Rydberg blockade on a 10-site patch of the maple-leaf lattice, at detuning Δ = 0.5

10 atoms sit on a triangular grid of spacing 1 (dots are empty):
 1   2   .
   3   4
 .   5   6
   7   8
 9  10   .
A radius of 1.9 blockades 25 pairs. No such pair may be doubly excited. In units of half the Rabi frequency, H = −Σ σˣᵢ − Δk on the allowed configurations, where k counts excited atoms and Δ = 0.5. Bound the lowest energy E₀.

Bounds, including those on Hψ/ψ, ⟨k⟩ and the cliques' levels, are rounded outwards (lower ones down, upper ones up). Widths come from the printed bounds.

Keeping the blockade only inside the cliques {1,2}, {3,4,5,6}, {7,8,9,10} enlarges the space, which can only lower the energy. Each clique is then a superatom whose drive grows as √size, with lowest level −(0.5 + √(0.25 + 4×4))/2 > −2.266 and −(0.5 + √(0.25 + 4×2))/2 > −1.687, so E₀ ≥ −2×2.266 − 1.687 = −6.219.

Off-diagonal elements are ≤ 0, so E₀ ≥ min Hψ/ψ for any ψ > 0 (Barta). The N(k) configurations with k excitations leave at most F(k) atoms free to be excited. Take ψ = 0.63ᵏ. Then Hψ/ψ (last column) is lowest for an excited set that leaves the most free:
k | N | such a set | its free atoms | F | −k/0.63 − 0.5k − 0.63F ≥
0 | 1 | {} | {1…10} | 10 | −6.3
1 | 10 | {1} | {5…10} | 6 | −5.87
2 | 20 | {1,6} | {9,10} | 2 | −5.44
3 | 5 | {1,5,9} | {} | 0 | −6.27
So this ψ gives E₀ ≥ −6.30. From above, ψ = 0.55ᵏ weights the rows by N×0.3025ᵏ ≈ 1, 3.03, 1.83, 0.138. The unrounded weights give ⟨k⟩ ≥ 1.18468, so E₀ ≤ −(0.5 + 2/0.55)⟨k⟩ ≤ −4.90.

Now let ψ be any function of k. Barta gives E₀ ≥ −5.79 if every ratio r(k) = ψ(k+1)/ψ(k) has F(k)r(k) ≤ 5.79 − 0.5k − k/r(k−1). Rounding each down:
  r(0) = 5.79/10 → 0.579
  r(1) = (5.79 − 0.5 − 1/0.579)/6 → 0.593
  r(2) = (5.79 − 1 − 2/0.593)/2 → 0.708
and finally 5.79 − 1.5 − 3/0.708 ≈ 0.053 ≥ 0. This is a tridiagonal eigenproblem with squared off-diagonals (k+1)F(k) = 10, 12, 6. Rayleigh's upper bound replaces F(k) by its mean (k+1)N(k+1)/N(k), giving 10, 2²×20/10 ≈ 8.00, 3²×5/20 ≈ 2.25.

Or each excited atom brings its own factor:
atoms | neighbours | factor | true occupation ≈
1, 9 | 1: {2,3,4} | 0.69 | 0.28
2, 10 | 2: {1,3,4,5} | 0.69 | 0.18
6 | 6: {3,4,5,7,8} | 0.69 | 0.30
3, 4, 7, 8 | 3: {1,2,4,5,6,7} | 0.41 | 0.04
5 | 5: {2,3,4,6,7,8,10} | 0.69 | 0.07
Of the 36 configurations, none is worse than the first of these three:
  {4,7} excited, none free: −1 − 2/0.41 ≥ −5.879
  {2,6,10} excited, none free: −1.5 − 3/0.69 ≥ −5.848
  {2,6,9} excited, none free: −1.5 − 3/0.69 ≥ −5.848
So E₀ ≥ −5.879, against −6.30 with one factor.

Barta's and Rayleigh's bounds, each optimized separately, with parameters counted after symmetry and widths relative to the 3.6291 that driving provably gains below −1.5:
  ψ(k), from the two tridiagonal eigenvalues (3 parameters): [−5.7809, −4.9482], 23%
  a factor per excited atom (5 parameters): [−5.8228, −5.1045], 20%
  × a function of k (7 parameters): [−5.4681, −5.1167], 9.7%
  × a factor per free atom (11 parameters): [−5.1848, −5.1282], 1.6%
  × pair factors at distance 2 in the blockade graph (15 parameters): [−5.1431, −5.1289], 0.39%
  eigenvector (all 36 configurations): [−5.1292, −5.1291]

Eigenvectors also give E₀ ≥ −4.7869 at Δ = 0.25 and −5.5092 at 0.75. By concavity in Δ, the ground state's ⟨k⟩ lies between 4(5.1291 − 4.7869) = 1.3688 and 4(5.5092 − 5.1291) = 1.5204.